The order of the levels of an ion with a frozen exponential core

In the continuum in three dimensions, H = −½∇² + V(r) in atomic units, with V(r) = −3/r − 2(1/r + 6)e^(−12r). A level's label starts with its number of radial nodes plus ℓ + 1. In what order do the lowest levels come, and how short a proof does each step have?

Bounds are rounded outwards (lower ones down, upper ones up), and each staircase's heights away from the curve that it bounds, sometimes with an extra margin. Gaps between levels come from the printed numbers.

At a fixed energy ε, w = √r times the radial function obeys w″ = Qw in the variable ln r, with Q = (ℓ + ½)² + 2r²(V − ε). By Sturm's theorem its zeros count the sector's levels below ε, and raising Q can only remove zeros. So a staircase above Q can prove that one level is below ε, and a staircase below Q that the next is above. The table lists consecutive levels from a validated integration, with the running number of states, not counting spin. It then gives the gap to the next level, between the middles of their intervals and relative to the lower one's binding energy, a separating ε, and the fewest steps found for the two staircases, with at most 60 each and round radii.

level | E between | states | gap | ε | steps
1s | −6.089 and −6.088 | 1 | 79% | −3 | 6 + 4
2s | −1.281 and −1.280 | 2 | 12% | −1.18 | 42 + 28
2p | −1.132 and −1.131 | 5 | 52% | −0.8 | 6 + 8
3s | −0.5440 and −0.5439 | 6 | 7.7% | – | none found
3p | −0.50226 and −0.50225 | 9 | 0.44% | – | none found
3d | −0.50003 and −0.50002 | 14 | 40% | −0.4 | 6 + 11
4s | −0.2994 and −0.2993 | 15 | 5.7% | – | none found
4p | −0.282242 and −0.282241 | 18 | 0.35% | – | none found
4d | −0.281263 and −0.281262 | 23 | – | – | –

Three of these pairs of staircases are written out below. On a step of height ±k², let a be k times its length in ln r. Then y = w′/w becomes k(y + k tanh a)/(k + y tanh a) for +k², and k(y − k tan a)/(k + y tan a) for −k². A finite first step starts w at y = k, and the last step adds a zero if it's entered with y < −k. A wall is an infinitely high step, which starts w at zero or ends the count. Each row gives the radius where a step ends, its height (proved in interval arithmetic), a, the new y and the zeros so far. The proof itself uses unrounded a and y.

For 1s < −3, Q = 0.25 − 6r + 6r² + (−4r − 24r²)e^(−12r), and a staircase above Q must give at least one zero:
r | height | a | y | zeros
0.045 | 0.26 | – | 0.5099 | 0
0.1 | −0.14 | 0.2988 | 0.2780 | 0
0.185 | −0.48 | 0.4262 | −0.03095 | 0
0.76 | −0.82 | 1.279 | −3.444 | 0
1.65 | 6.69 | 2.005 | 3.343 | 1
∞ | wall | – | – | 1

For 2s > −3, Q = 0.25 − 6r + 6r² + (−4r − 24r²)e^(−12r), and a staircase below Q must give at most one zero:
r | height | a | y | zeros
0.021 | 0.05 | – | 0.2236 | 0
0.09 | −0.43 | 0.9543 | −0.4738 | 0
1.25 | −1.28 | 2.977 | −0.2670 | 1
∞ | 2.12 | – | k ≈ 1.456 | 1

For 2p < −0.8, Q = 2.25 − 6r + 1.6r² + (−4r − 24r²)e^(−12r), and a staircase above Q must give at least one zero:
r | height | a | y | zeros
0.41 | 2.26 | – | 1.503 | 0
0.75 | 0.02 | 0.08541 | 0.7952 | 0
1.1 | −1.35 | 0.4450 | 0.1818 | 0
2.65 | −2.41 | 1.365 | −4.647 | 0
4.8 | 10.32 | 1.908 | 4.093 | 1
∞ | wall | – | – | 1

For 3s > −0.8, Q = 0.25 − 6r + 1.6r² + (−4r − 24r²)e^(−12r), and a staircase below Q must give at most two zeros:
r | height | a | y | zeros
0.0165 | 0.09 | – | 0.3000 | 0
0.05 | −0.19 | 0.4833 | 0.05236 | 0
0.105 | −0.56 | 0.5552 | −0.3947 | 0
0.22 | −1.14 | 0.7897 | −2.347 | 0
0.83 | −3.63 | 2.530 | −0.5419 | 1
3.3 | −5.38 | 3.201 | −0.6906 | 2
4.5 | −2.13 | 0.4527 | −1.819 | 2
∞ | 5.64 | – | k ≈ 2.375 | 2

For 3d < −0.4, Q = 6.25 − 6r + 0.8r² + (−4r − 24r²)e^(−12r), and a staircase above Q must give at least one zero:
r | height | a | y | zeros
1.45 | 6.26 | – | 2.502 | 0
2.4 | −0.76 | 0.4393 | 0.8909 | 0
5.1 | −3.54 | 1.418 | −2.781 | 0
6.4 | 0.62 | 0.1788 | −7.042 | 0
9.9 | 25.26 | 2.192 | 5.836 | 1
∞ | wall | – | – | 1

For 4s > −0.4, Q = 0.25 − 6r + 0.8r² + (−4r − 24r²)e^(−12r), and a staircase below Q must give at most three zeros:
r | height | a | y | zeros
0.015 | 0.1 | – | 0.3162 | 0
0.038 | −0.1 | 0.2939 | 0.1693 | 0
0.077 | −0.4 | 0.4467 | −0.1185 | 0
0.145 | −0.8 | 0.5661 | −0.7500 | 0
0.265 | −1.4 | 0.7135 | −3.931 | 0
0.77 | −3.9 | 2.106 | −0.1387 | 1
1.15 | −5.6 | 0.9492 | −3.749 | 1
5.8 | −11.1 | 5.391 | 0.1597 | 3
7.2 | −7.7 | 0.6000 | −1.673 | 3
8.8 | −1.5 | 0.2458 | −3.012 | 3
∞ | 9.4 | – | k ≈ 3.066 | 3